Partition function of an Ising antiferromagnet on a sawtooth ring of 9 triangles

Spins σ = ±1 on sites a to r have H = −ΣJσσ′ over 27 bonds.
J = −1: ab, ac, aq, ar, bc, cd, ce, de, ef, eg, fg, gh, gi, hi, ij, ik, jk, kl, km, lm, mn, mo, no, op, oq, pq, qr
Bound ln Z at kT = 1.

Bounds are rounded outwards (lower ones down, upper ones up), and the gaps between them come from the printed numbers.

As a trial state, keep only the tree ac, aq, bc, ce, de, eg, fg, gh, gi, ij, ik, kl, km, mn, no, pq, qr. Correlations multiply along it, with t = tanh(1) = 0.7616, so the other bonds' J⟨σσ⟩ are: ab via c, −t²; ar via q, −t²; cd via e, −t²; ef via g, −t²; hi via g, −t²; jk via i, −t²; lm via k, −t²; mo via n, −t²; op via nmkigecaq, −t¹⁰; oq via nmkigeca, t⁹. Gibbs–Bogoliubov adds (−8t² + t⁹ − t¹⁰)/T to 18 ln 2 + 17 ln cosh(1), so ln Z ≥ 15.231. Retuning the tree's correlations gives 16.826, with gh moving most, to −0.48.

If a random tree contains each bond with probability ρ, then H is the mean of tree models with couplings J/ρ, and convexity bounds ln Z from above. With the two trees
ac, aq, bc, ce, de, ef, fg, gh, hi, ij, jk, kl, lm, mo, no, pq, qr
ab, aq, ar, cd, de, ef, eg, gh, gi, ij, ik, kl, km, mn, no, op, oq
equally likely, ln Z ≤ 18 ln 2 + 10 ln cosh(2) + 7 ln cosh(1) ≤ 28.764. Over all 118,098 spanning trees, ρ is the effective resistance: 16/27 on ac, aq, ce, eg, gi, ik, km, mo, oq; 35/54 on ab, ar, bc, cd, de, ef, fg, gh, hi, ij, jk, kl, lm, mn, no, op, pq, qr. That gives 28.394.

Any n sites can hold Σρ ≤ n − 1, and within that limit the best ρ evens out |J|/ρ. The densest part is the whole graph, with Σ|J| = 27 for 17 tree bonds. So ln Z ≤ 18 ln 2 + 17 ln cosh(27/17) ≤ 28.389, whatever the signs.

Splitting Z by the relative signs of some spins merges them into one, which feels the sum of their fields. Each line bounds one branch's ln Z with its own best ρ, after any constant ΣJσσ′/T among the merged spins.
a = b: field −2c − q − r; −1 + 17 ln 2 + ln cosh(2) + 15 ln cosh(8/5) ≤ 26.3106
a = −b: field −q − r; 1 + 17 ln 2 + 16 ln cosh(3/2) ≤ 26.4706
a = b = r: field −2c − 2q; −2 + 16 ln 2 + 2 ln cosh(2) + 13 ln cosh(21/13) ≤ 24.2335
a = b = −r: field −2c; 16 ln 2 + ln cosh(2) + 14 ln cosh(3/2) ≤ 24.3916
a = −b = r: field −2q; 16 ln 2 + ln cosh(2) + 14 ln cosh(3/2) ≤ 24.3916
a = −b = −r: field 0; 2 + 16 ln 2 + 14 ln cosh(3/2) ≤ 25.0666
a = b = r = c: field −d − e − 2q; −4 + 15 ln 2 + ln cosh(2) + 13 ln cosh(21/13) ≤ 20.216
a = b = r = −c: field d + e − 2q; 15 ln 2 + ln cosh(2) + 13 ln cosh(21/13) ≤ 24.216
a = b = −r = c: field −d − e; −2 + 15 ln 2 + 14 ln cosh(3/2) ≤ 20.374
a = b = −r = −c: field d + e; 2 + 15 ln 2 + 14 ln cosh(3/2) ≤ 24.374
a = −b = r = c: field −d − e − 2q; 15 ln 2 + ln cosh(2) + 13 ln cosh(21/13) ≤ 24.216
a = −b = r = −c: field d + e − 2q; 15 ln 2 + ln cosh(2) + 13 ln cosh(21/13) ≤ 24.216
a = −b = −r = c: field −d − e; 2 + 15 ln 2 + 14 ln cosh(3/2) ≤ 24.374
a = −b = −r = −c: field d + e; 2 + 15 ln 2 + 14 ln cosh(3/2) ≤ 24.374
The table sums Z over these branches and those of further splits, giving each its own retuned tree for the lower bound. The spins are picked greedily for the upper bound, in an untimed search. Gaps are relative to ln Z − 18 ln 2, which by enumeration is 6.465.
spins merged | ln Z ≥ | ln Z ≤ | gap | time
ab | 17.092 | 27.087 | 155% | 0.2 s
abr | 17.333 | 25.964 | 134% | 0.3 s
abrc | 17.321 | 26.096 | 136% | 0.5 s
abrcd | 17.562 | 24.972 | 115% | 0.9 s
abrcde | 17.550 | 25.104 | 117% | 2 s
abrcdef | 17.791 | 23.980 | 96% | 3 s
abrcdefg | 17.781 | 24.114 | 98% | 6 s

Of nine rings of 3 bonds, all are frustrated. Enumeration gives the levels −9 (×19682), −5 (×59058), −1 (×78696), 3 (×61320), … and ln Z = 18.942. Bethe's choice ρ = 1 gives 24.189, which the bounds already show to be too high. At other temperatures, without branching, ln Z is bounded as follows.
T | tree ≥ | exact | reweighted ≤
4 | 12.90 | 13.18 | 13.79
2 | 13.91 | 14.78 | 17.36
1/2 | 24.43 | 27.89 | 54.73
1/4 | 42.24 | 45.89 | 108.70